Weighted clusters for the SU(4) Heisenberg model on a bond-depleted body-centred cubic lattice, J = (1, 1, 0.4, 0.4)

SU(4) spins, each with four colours, sit on an infinite body-centred cubic lattice with 1/4 of its bonds removed. Its 3D cell has six sites (A1, A2, B1 to B4), and B1(0,1,0) is B1 shifted by (0,1,0) cells. Each cell's 18 bonds form four symmetry classes:
class 1, J₁ = 1: A1–B1, A1–B3, A2–B2, A2–B4 (making three-site paths)
class 2, J₂ = 1: A1–B1(0,1,0), A1–B3(0,1,0), A2–B2(0,−1,0), A2–B4(0,−1,0) (making three-site paths)
class 3, J₃ = 0.4: B1–B2(1,0,1), B3–B4(0,0,−1) (making dimers)
class 4, J₄ = 0.4: A1–B2, A1–B2(1,0,0), A1–B4, A1–B4(1,0,0), A2–B1, A2–B1(−1,0,0), A2–B3, A2–B3(−1,0,0) (making one-dimensional strands)
H = Σ J Pᵢⱼ counts each bond once. Pᵢⱼ swaps two sites' colours. Bound the ground-state energy per site, e.

Bounds are rounded outwards (lower ones down, upper ones up). Gaps and percentages come from the printed numbers.

Let p₁, p₂, p₃, p₄ be the means of ⟨P⟩ over each class. Then e = (2/3)p₁ + (2/3)p₂ + (2/15)p₃ + (8/15)p₄. The contents of Young diagrams with at most four rows show p₃ ≥ −1 on a bond, 2p₁ + 2p₂ ≥ −3 on a four-arm star (A1, B1, B3, B1(0,1,0), B3(0,1,0)) and 2p₁ + 2p₂ + 4p₄ ≥ −3 on an eight-arm star. Multiplying by 2/15, 0.2 and 2/15 and summing gives e ≥ −1.1334.

Any state bounds e from above. These repeat a unit along the given cell vectors, perhaps with commuting or disjoint gates on top, so that interval arithmetic can evaluate them on the infinite lattice.
optimized unit | repeated by | e ≤
six unentangled spins | (1,0,0) (0,1,0) (0,0,1) | 10⁻⁶
three 8-site clusters | (2,−1,1) (1,1,0) (0,1,1) | −0.5882
two 8-site and one 2-site cluster joined by seven 2-site gates | (1,1,−1) (1,0,1) (1,−1,0) | −0.6121

For Anderson's cluster bound, spread one cell's total couplings, 4 for p₁, 4 for p₂, 0.8 for p₃ and 3.2 for p₄, over the matching terms in a cluster, to make an operator W. Averaged over its symmetry copies, ⟨W⟩ = 6e in the ground state, so e ≥ λ/6 for its lowest eigenvalue λ. The weights can be tuned, and other terms added with weights that cancel over equivalent places, since neither changes that average. These are three of 16 clusters tried with tuned weights, each the best trade-off of bound and simplicity in its size range, except II, picked as a weaker contrast:
I, B1 with its five neighbours and two further sites: B1, A1(0,−1,0), A1, B2(1,0,1), B3, A2, A2(1,0,0), B3(0,1,0)
II, a square with four of its 16 neighbours: A1, B1, A1(0,−1,0), B3, A2, A2(1,0,0), B4(0,0,−1), B2(1,0,1)
III, a square with six of its 16 neighbours: A1, B1, A1(0,−1,0), B3, A2, A2(1,0,0), B4(0,0,−1), B2(1,0,1), B1(0,−1,0), B3(0,−1,0)

The table has certified lower bounds on e, with the number of free weights in brackets. The gap is from a row's best bound to the best trial state's energy, relative to 1.1121, that state's depth below the infinite-temperature energy 0.5.
cluster | sites | bonds by class | equal weights | tuned weights | added pair terms | added three-site terms | gap | seconds
I | 8 | 2+3+1+4 | −1.1657 | −1.1333 (4) | none free | −1.1333 (8) | 47% | 0.4
II | 8 | 2+2+2+4 | −1.2301 | none free | none free | none free | 56% | 0.1
III | 10 | 4+2+2+4 | −1.0896 | −1.0561 (1) | −1.0363 (2) | not run | 38% | 3
On III, tuned weights close 7.0% of the gap from −1.0896 and added pair terms 4.1%.

Number the sites of III from 1 to 10. Each row's terms share its weight evenly.
for | terms | equal weight | mean in a ground state of that W | tuned weight
p₁ | 1–2, 1–4 | 2 | −0.498 | 2.6
p₁ | 3–9, 3–10 | 2 | −0.980 | 1.4
p₂ | 2–3, 3–4 | 4 | −0.492 | 4
p₃ | 2–8, 4–7 | 0.8 | −0.101 | 0.8
p₄ | 2–5, 2–6, 4–5, 4–6 | 3.2 | −0.479 | 3.2
Equal weights let p₁ be −0.980 on 3–9 but −0.498 on the equivalent 1–2. Tuning gives these two terms the weights 0.70 and 1.3, and both means become −0.686 in a mixture of the tuned W's lowest states. For the Young diagrams [3,3,2,2], [4,2,2,2], [3,3,3,1], [4,3,2,1], [5,2,2,1], W's lowest levels are −6.3365, −6.2728, −6.1818, −6.1347, −6.1110, and no other sector goes below the least of them. With these rounded weights, interval Cholesky factorization proves W ≥ −6.3366, so e ≥ −1.0561.

That optimum still tells apart operators that the lattice makes equivalent. Added terms equalize the set below.
added terms | mean beforehand | weight
P on 2–4 | −0.032 | 0.15
P on 9–10 | −1.000 | −0.15
The five earlier weights are now 2.19, 1.81, 4, 0.8, 3.2. With this rounding, W ≥ −6.2202, so e ≥ −1.0367, a gain of 0.0194. The table's −1.0363 comes from a separate certificate, with the weights tuned to seven decimals.

The best lower bound is the table's entry for III with added pair terms, whose certificate isn't printed. So −1.0363 ≤ e ≤ −0.6121, which is 0.6121 to 1.0363 below the unentangled state's 0.
uncertified mean | optimum of cluster III | best trial state | difference × coefficient in e
p₁ | −0.5980 | −0.5378 | 0.0401
p₂ | −0.6337 | −0.5786 | 0.0367
p₃ | −0.4188 | 0.0859 | 0.0673
p₄ | −0.2987 | 0.2263 | 0.2800
The last column adds up to 0.4241, which differs from cluster III's gap of 0.4242 owing to rounding.

Retuning cluster I, without added terms, at other values of J₂ gives these bounds, beside its uncertified means:
J₂ | e ≥ | p₁ | p₂ | p₃ | p₄
0.25 | −0.9108 | −0.93 | 0.04 | −0.33 | −0.47
0.5 | −0.9284 | −0.76 | −0.31 | −0.64 | −0.43
0.75 | −1.0266 | −0.62 | −0.63 | −0.87 | −0.35
1.25 | −1.2427 | −0.62 | −0.68 | −0.78 | −0.30
1.5 | −1.3636 | −0.57 | −0.77 | −0.61 | −0.24
2 | −1.6399 | −0.46 | −0.87 | −0.45 | −0.22
Used as a trial state at another J₂, the original ground state has energy e + ((2/3)p₂)(J₂ − 1), which can't be below that row's bound. Since e ≤ −0.6121, J₂ = 0.25 gives p₂ ≤ (−0.9108 + 0.6121)/(−0.5) ≤ 0.598.